A particle in a polyiamond of nine triangles

·· ▲A ▼B ▲C ▼D ▲E
▲F ▼G ▲H ▼I ·· ··

These equilateral triangles of side 1 are joined along their common edges. Bound the lowest eigenvalue λ₁ of the continuum −∇² with hard walls. Which corners limit the accuracy?

Bounds are rounded outwards (lower ones down, upper ones up), and the tabulated levels μ are rounded down. Gaps come from the printed bounds.

The area is 9√3/4, so Faber–Krahn gives λ₁ ≥ 4.662. Along the three lattice directions, chord lengths ℓ are at most (3, 2, 2) in A, B and C; (2, 2, 2) in G, H and I; (3, 2, 1) in D. Each chord costs at least π²/ℓ², |∇ψ|² is 2/3 of the three squared derivatives' sum, and no triangle, listed or not, has a smaller Σ1/ℓ² than the first, so λ₁ ≥ (2π²/3)(1/9 + 1/4 + 1/4) ≥ 4.020.

Crouzeix–Raviart functions are linear on each triangle and match only at edge midpoints. Their lowest level μ obeys μu = 16u − 4s, where s sums u over the other edges of an edge's two triangles. By Collatz–Wielandt, the largest s/u for any positive u on the 9 inner edges bounds μ from below:

edge | u | s | s/u ≤
AB | 22 | 26 + 31 = 57 | 2.591
AG | 26 | 22 + 20 + 26 = 68 | 2.616
BC | 31 | 22 + 28 + 31 = 81 | 2.613
CD | 28 | 31 + 31 + 11 = 73 | 2.608
CI | 31 | 31 + 28 + 22 = 81 | 2.613
DE | 11 | 28 | 2.546
FG | 20 | 26 + 26 = 52 | 2.600
GH | 26 | 26 + 20 + 22 = 68 | 2.616
HI | 22 | 31 + 26 = 57 | 2.591

So μ ≥ 16 − 4×34/13 = 72/13, from AG and GH. Liu's bound 1/λ₁ ≤ 1/μ + (0.1893h)² allows for what such functions miss on triangles of side h. With h = 1 it gives λ₁ ≥ 4.621. From above, take a continuous piecewise linear ψ with these values on the lattice with h = 1/2, where dots lie on the wall:

         ·   ·   ·   ·   ·
       ·  11  12   7   2   ·
     ·  12  18  12   ·   ·   ·
   ·   6  12  11   ·
 ·   ·   ·   ·   ·

With Σψ² = 1231 and Σψψ′ = 2402 over neighbouring pairs, λ₁ ≤ 32(3693 − 2402)/(3693 + 2402) ≤ 6.779. On finer meshes, the same two methods give:

h | edges | μ | lower | upper | gap/upper | time
1/2 | 45 | 5.9339 | 5.634 | 6.773 | 17% | 7 ms
1/4 | 198 | 6.084 | 6.002 | 6.314 | 4.9% | 10 ms
1/8 | 828 | 6.12997 | 6.109 | 6.193 | 1.4% | 20 ms
1/16 | 3384 | 6.143 | 6.137 | 6.161 | 0.39% | 0.1 s (also bounding λ₂ to λ₅)

The finest mesh also proves λ₂ ≥ ρ = 12.4. For a normalized trial state u of energy Λ < ρ and a field σ with div σ = −Λu, let η² = ∫|σ − ∇u|². Lehmann–Goerisch gives 1/λ₁ ≤ 1/Λ + ρη²/(Λ²(ρ − Λ)).

degree | triangles | η² | lower | upper Λ | gap/upper | time
2 | 36 | 0.0274 | 6.119 | 6.174 | 0.89% | 10 ms
4 | 36 | 0.0020 | 6.1461 | 6.1501 | 0.065% | 10 ms
2 | 64, graded | 0.0122 | 6.136 | 6.161 | 0.41% | 10 ms
4 | 92, graded | 1.5×10⁻⁵ | 6.148722 | 6.148752 | 0.00049% | 20 ms

At a corner of angle θ, ψ grows as r to the power 180°/θ. With degree 4 and no grading, the small triangles that touch singular corners hold these shares of η²:

corner shared by | angle | exponent | share
CDEI | 240° | 3/4 | 93.8%
HI | 120° | 3/2 | 3.0%
AB | 120° | 3/2 | 2.9%
DE | 120° | 3/2 | 0.2%

The rest of the mesh holds 0.1%.